Bounds on the charge gap of an acyclic C₁₂H₁₄ hydrocarbon in the Hubbard model

The molecule is C₁₂H₁₄, with the SMILES C=CC=CC(=C)C=C(C=C)C=C. Its 12 carbons, numbered in that order, have one π orbital each, and the 11 bonds are 1–2–3–4–5–6, 7–8–9–10, 11–12, 5–7 and 8–11. The Hamiltonian is H = −Σ tᵢⱼhᵢⱼ + U Σ nᵢ↑nᵢ↓, where hᵢⱼ = Σσ (c†ᵢσ cⱼσ + h.c.) hops along a bond. The hopping tᵢⱼ is 0.9 on 2–3, 4–5, 5–7, 8–9 and 8–11, and 1.1 on the other bonds, with U = 3.

E(N) is the lowest energy of this finite lattice model with N π electrons and any spin. We bound Δ = E(13) + E(11) − 2E(12), the model's ionization energy less its electron affinity.

Bounds are rounded outwards (lower ones down, upper ones up). Differences and percentages come from the printed numbers.

The Hückel levels are ±2.0910, ±1.7682, ±1.3831, ±1.1000, ±0.6948 and ±0.4533, so 12 free electrons close a shell below a gap of 0.9066. Atom by atom, the frontier orbitals are (0.26, 0.11, −0.26, −0.20, 0.22, 0.54, −0.35, −0.33, 0.13, 0.32, 0.13, 0.32) at −0.4533 and (0.26, −0.11, −0.26, 0.20, 0.22, −0.54, 0.35, −0.33, −0.13, 0.32, −0.13, 0.32) at 0.4533. The graph is bipartite, so particle–hole symmetry gives E(13) = E(11) + 3.

energy | N = 11 | N = 12 | N = 13 | second difference
free electrons | −14.5275 | −14.9808 | −14.5275 | 0.9066
least interaction energy | 0 | 0 | 3 | 3
best determinant found (upper bounds) | −7.529 | −6.760 | −4.529 | 1.462
Lanczos vector (upper bounds) | −9.022 | −8.291 | −6.022 | 1.538

The Lanczos vectors have spins 1/2, 0 and 1/2. To prove Δ > 0, lower bounds on E(11) and E(13) must add up to more than 2×(−8.291) = −16.582. For each N we minimize ⟨H⟩ over moments for which ⟨A†B⟩ is a positive semidefinite matrix and ⟨A†(Σnᵢ − N)⟩ = 0, averaging over the symmetry (9↔11, 10↔12), and verify the dual solution in interval arithmetic. For N = 11 and 13 every multiplet has a member with total Sᶻ = ½, so that is fixed too. Rung 0 draws A and B from 1, cᵢσ, nᵢ, nᵢ↑nᵢ↓, cᵢ↑cᵢ↓ and the spins Sᵢ, and each later rung adds a family, all together with adjoints, spin-rotated images and i ↔ j.

rung | added | most moments | seconds | E(11) ≥ | E(12) ≥ | E(13) ≥ | Δ ≥ | Δ ≤
0 | – | 648 | 1.0 | −14.528 | −14.981 | −11.528 | −9.474 | 14.918
1 | nᵢ↓cᵢ↑ on the 12 atoms | 932 | 1.7 | −9.894 | −8.892 | −6.894 | −0.206 | 2.740
2 | Sᶻᵢcⱼ↑ + S⁻ᵢcⱼ↓ on the 11 bonds | 1858 | 9.0 | −9.397 | −8.523 | −6.397 | 0.788 | 2.002
3 | Sᶻᵢcₖ↑ + S⁻ᵢcₖ↓ on the 12 pairs i, k two bonds apart | 3500 | 40 | −9.273 | −8.388 | −6.273 | 1.036 | 1.732

Rung 2 is the first to prove Δ > 0. By the last, 12 electrons are favoured over both 11 and 13 for every chemical potential between −8.291 + 9.273 = 0.982 and −6.273 + 8.291 = 2.018. From rung 3 on, the interaction provably widens the free gap of 0.9066. The last brackets on the three energies are 0.251, 0.097 and 0.251 wide, which makes that on Δ 0.696 wide, or 45% of the trial states' |Δ|.

Rung 2 gives these bounds when it is told less about the sector.

rung 2 with | E(11) ≥ | E(12) ≥ | E(13) ≥ | Δ ≥ | Δ ≤
no condition on Sᶻ | −9.439 | −8.523 | −6.439 | 0.704 | 2.002
only ⟨Σnᵢ⟩ = N | −9.439 | −8.523 | −6.439 | 0.704 | 2.002

These are some of the last rung's uncertified moments, with the symmetry-averaged trial states' in brackets.

moment | N = 11 | N = 12 | N = 13
⟨n₁⟩ | 0.939 (0.964) | 1.000 (1.000) | 1.061 (1.036)
⟨n₂⟩ | 0.947 (0.972) | 1.000 (1.000) | 1.053 (1.028)
⟨n₃⟩ | 0.909 (0.924) | 1.000 (1.000) | 1.091 (1.076)
⟨n₄⟩ | 0.918 (0.943) | 1.000 (1.000) | 1.082 (1.057)
⟨n₅⟩ | 0.889 (0.868) | 1.000 (1.000) | 1.111 (1.131)
⟨n₆⟩ | 0.889 (0.860) | 1.000 (1.000) | 1.111 (1.140)
⟨n₇⟩ | 0.882 (0.870) | 1.000 (1.000) | 1.118 (1.130)
Σ⟨nᵢ↑nᵢ↓⟩ | 1.142 (1.244) | 1.494 (1.524) | 2.142 (2.244)

For other values of U rung 2 gives:

U | E(11) | E(12) | E(13) | Δ ≥ | trial Δ | Δ ≤
1 | [−12.337, −12.260] | [−12.292, −12.246] | [−11.337, −11.260] | 0.818 | 0.972 | 1.064
2 | [−10.666, −10.442] | [−10.171, −10.030] | [−8.666, −8.442] | 0.728 | 1.176 | 1.458
4 | [−8.428, −7.928] | [−7.247, −6.953] | [−4.428, −3.928] | 1.050 | 2.050 | 2.638
8 | [−6.229, −5.499] | [−4.339, −4.024] | [1.771, 2.501] | 3.590 | 5.050 | 5.680
16 | [−4.671, −3.879] | [−2.309, −2.107] | [11.329, 12.121] | 10.872 | 12.456 | 12.860